Frustrating spins 1 on a 7-site fragment of the face-centred cubic lattice

All 7 sites have spin s = 1. H = Σ J Sᵢ·Sⱼ over 8 bonds:
J = 1 on 1–2, 2–5, 3–6, 4–5, 5–6, 6–7
J = x on 3–5, 4–6
As x rises from 0, bound the first point x* at which the ground state's total spin changes.

Bounds are rounded outwards (lower ones down, upper ones up), and the intercepts and slopes of the states' lines are rounded up.

Write H = A + xB. For x ≤ 0, Lieb–Mattis applies to the sublattices {1,3,5,7} and {2,4,6}, of spins 4×1 = 4 and 3×1 = 3, so S = 1. Let E be the lowest energy with S = 1, and F that of the other 7 sectors. Certified diagonalization (<0.1 s) gives, at x = 0:
S | multiplets | energy ≥ | slope ⟨B⟩ ≤
0 | 36 | −7.599 | 1.548
1 | 91 | −8.235 | 1.677
2 | 105 | −7.704 | 1.156
3 | 84 | −6.620 | 0.867
4 | 49 | −4.777 | 0.936
The 3 sectors left out have energy ≥ −2.192.

Split B into solvable pieces:
  S₃·S₅ ≥ −1×(1 + 1) = −2
  S₄·S₆ ≥ −1×(1 + 1) = −2
So B ≥ −2 − 2 = −4. By Weyl, F ≥ −7.704 − 4x while E's state at x = 0 gives E ≤ −8.234 + 1.677x, so x* ≥ 0.53/5.677 ≥ 0.0933.

E and F are concave, so they lie above their chords and below their states' lines ⟨A⟩ + x⟨B⟩. The spin holds while one of E's lines is under F's chords, and has changed once one of F's lines is under E's chords.
x = 2: E ≥ −11.652 with line −5.025 − 3.313x, and F ≥ −10.957 (S = 2) with line −4.626 − 3.164x.
  −8.234 + 1.677x minus F's chord is −0.53 at 0 and 6.077 at 2, so x* ≥ 2×0.53/6.607 ≥ 0.16.
x = 1: E ≥ −8.667 with line −6.186 − 2.48x, and F ≥ −8.166 (S = 2) with line −5.974 − 2.191x.
  −8.234 + 1.677x minus F's chord is −0.53 at 0 and 1.609 at 1, so x* ≥ 1×0.53/2.139 ≥ 0.24.
x = 0.5: E ≥ −7.777 with line −7.476 − 0.6x, and F ≥ −7.454 (S = 2) with line −7.244 − 0.417x.
  [0, 0.5] is safe: at worst, where two of E's lines meet at 0.758/2.277, −7.675 < −7.538.
  [0.5, 1] is safe: at worst, where two of E's lines meet at 1.29/1.88, −7.887 < −7.720.
  [1, 2] is safe: at worst, where two of E's lines meet at 1.161/0.833, −9.642 < −9.265.

So S = 1 for every x up to 2, and x* is larger, if it exists. Classical spins start to cant near 0.333. Further diagonalization finds a ground state with S = 1 at x = 3, 5 and 10.